Local energies for the five-state quantum Potts model on a star with three arms

The bonds ⟨ij⟩ are 1–2, 1–3, 1–4. Each site has one of five colours. A bond with equal colours has energy J, and each change of one site's colour has amplitude −h. Enclose the lowest eigenvalue E₀ for
  (a) J = −1; h = 1
  (b) J = 4; h = 1

Bounds are rounded outwards (lower ones down, upper ones up). Percentages come from the rounded numbers as printed.

(a) No off-diagonal element is positive, so by Perron–Frobenius some ground state is nonnegative and has every symmetry. Up to the site permutations (2 3 4) and (2 3), and renaming the colours, the amplitudes (with their weights) are ψ₁ on AAAA (5), ψ₂ on AAAB (60), ψ₃ on AABB (60), ψ₄ on AABC (180), ψ₅ on ABBB (20), ψ₆ on ABBC (180), ψ₇ on ABCD (120). The weight w counts the configurations that share an amplitude. H is symmetric for the squared norm Σ wψ², and ⟨H⟩ = Σ wψ(Hψ)/Σ wψ². On the amplitudes, H acts as
  (Hψ)₁ = −3ψ₁ − 12ψ₂ − 4ψ₅
  (Hψ)₂ = −ψ₁ − 5ψ₂ − 3ψ₃ − 6ψ₄ − 3ψ₆
  (Hψ)₃ = −3ψ₂ − ψ₃ − 6ψ₄ − ψ₅ − 6ψ₆
  (Hψ)₄ = −2ψ₂ − 2ψ₃ − 7ψ₄ − 2ψ₆ − 4ψ₇
  (Hψ)₅ = −ψ₁ − 3ψ₃ − 3ψ₅ − 9ψ₆
  (Hψ)₆ = −ψ₂ − 2ψ₃ − 2ψ₄ − ψ₅ − 6ψ₆ − 4ψ₇
  (Hψ)₇ = −6ψ₄ − 6ψ₆ − 4ψ₇
The row sums are −19, −18, −17, −17, −16, −16, −16, so E₀ ≥ −19 (Gershgorin).

For any positive ψ, the lowest level is a weighted average of the entry-by-entry ratios Hψ/ψ, as the overlap of ψ with that nonnegative ground state shows. So the least ratio is a lower bound (Barta), while ⟨H⟩ is an upper bound. ψ = (6, 5, 5, 5, 4, 4, 4) gives Hψ = (−94, −88, −78, −79, −69, −69, −70), with ratios of about −15.67, −17.6, −15.6, −15.8, −17.25, −17.25, −17.5. The least gives E₀ ≥ −88/5 = −17.6, and ⟨H⟩ = (−2820 − 26400 − 23400 − 71100 − 5520 − 49680 − 33600)/(180 + 1500 + 1500 + 4500 + 320 + 2880 + 1920) = −5313/320 ≤ −16.6031.

ψ = (11, 10, 9, 9, 8, 8, 8) gives Hψ = (−185, −166, −149, −149, −134, −134, −134), with ratios of about −16.82, −16.6, −16.56, −16.56, −16.75, −16.75, −16.75. The least gives E₀ ≥ −185/11 ≥ −16.8182, and ⟨H⟩ = (−10175 − 99600 − 80460 − 241380 − 21440 − 192960 − 128640)/(605 + 6000 + 4860 + 14580 + 1280 + 11520 + 7680) ≤ −16.6502.

ψ = (90, 80, 72, 72, 66, 65, 65) gives Hψ = (−1494, −1333, −1200, −1198, −1089, −1084, −1082), with ratios of about −16.6, −16.66, −16.67, −16.64, −16.5, −16.68, −16.65. The least gives E₀ ≥ −1084/65 ≥ −16.6770, and ⟨H⟩ = (−672300 − 6398400 − 5184000 − 15526080 − 1437480 − 12682800 − 8439600)/(40500 + 384000 + 311040 + 933120 + 87120 + 760500 + 507000) ≤ −16.6510.

Hence −16.6770 ≤ E₀ ≤ −16.6510, a gap of 0.19% of the trial energy's depth below the best unsymmetrized configuration (at −3). Numerically (uncertified) E₀ ≈ −16.6511, so the lower bound has over 99% of the slack.

(b) Now
  (Hψ)₁ = 12ψ₁ − 12ψ₂ − 4ψ₅
  (Hψ)₂ = −ψ₁ + 5ψ₂ − 3ψ₃ − 6ψ₄ − 3ψ₆
  (Hψ)₃ = −3ψ₂ + 4ψ₃ − 6ψ₄ − ψ₅ − 6ψ₆
  (Hψ)₄ = −2ψ₂ − 2ψ₃ − 2ψ₄ − 2ψ₆ − 4ψ₇
  (Hψ)₅ = −ψ₁ − 3ψ₃ − 3ψ₅ − 9ψ₆
  (Hψ)₆ = −ψ₂ − 2ψ₃ − 2ψ₄ − ψ₅ − 6ψ₆ − 4ψ₇
  (Hψ)₇ = −6ψ₄ − 6ψ₆ − 4ψ₇
The row sums are −4, −8, −12, −12, −16, −16, −16, so E₀ ≥ −16.

ψ = (2, 3, 3, 3, 4, 4, 4) gives Hψ = (−28, −26, −43, −42, −59, −59, −58), with ratios of about −14, −8.67, −14.33, −14, −14.75, −14.75, −14.5. The least gives E₀ ≥ −59/4 = −14.75, and ⟨H⟩ = (−280 − 4680 − 7740 − 22680 − 4720 − 42480 − 27840)/(20 + 540 + 540 + 1620 + 320 + 2880 + 1920) = −5521/392 ≤ −14.0841.

ψ = (4, 5, 7, 7, 11, 10, 10) gives Hψ = (−56, −72, −100, −98, −148, −144, −142), with ratios of about −14, −14.4, −14.29, −14, −13.45, −14.4, −14.2. The least gives E₀ ≥ −72/5 = −14.4, and ⟨H⟩ = (−1120 − 21600 − 42000 − 123480 − 32560 − 259200 − 170400)/(80 + 1500 + 2940 + 8820 + 2420 + 18000 + 12000) ≤ −14.2124.

ψ = (32, 41, 57, 56, 84, 82, 81) gives Hψ = (−444, −580, −807, −796, −1193, −1167, −1152), with ratios of about −13.875, −14.15, −14.16, −14.21, −14.20, −14.23, −14.22. The least gives E₀ ≥ −1167/82 ≥ −14.2318, and ⟨H⟩ = (−71040 − 1426800 − 2759940 − 8023680 − 2004240 − 17224920 − 11197440)/(5120 + 100860 + 194940 + 564480 + 141120 + 1210320 + 787320) ≤ −14.2163.

Hence −14.2318 ≤ E₀ ≤ −14.2163, a gap of 0.11% of the trial energy's depth below the best unsymmetrized configuration (at 0). Numerically E₀ ≈ −14.2164, so the lower bound has over 99% of the slack.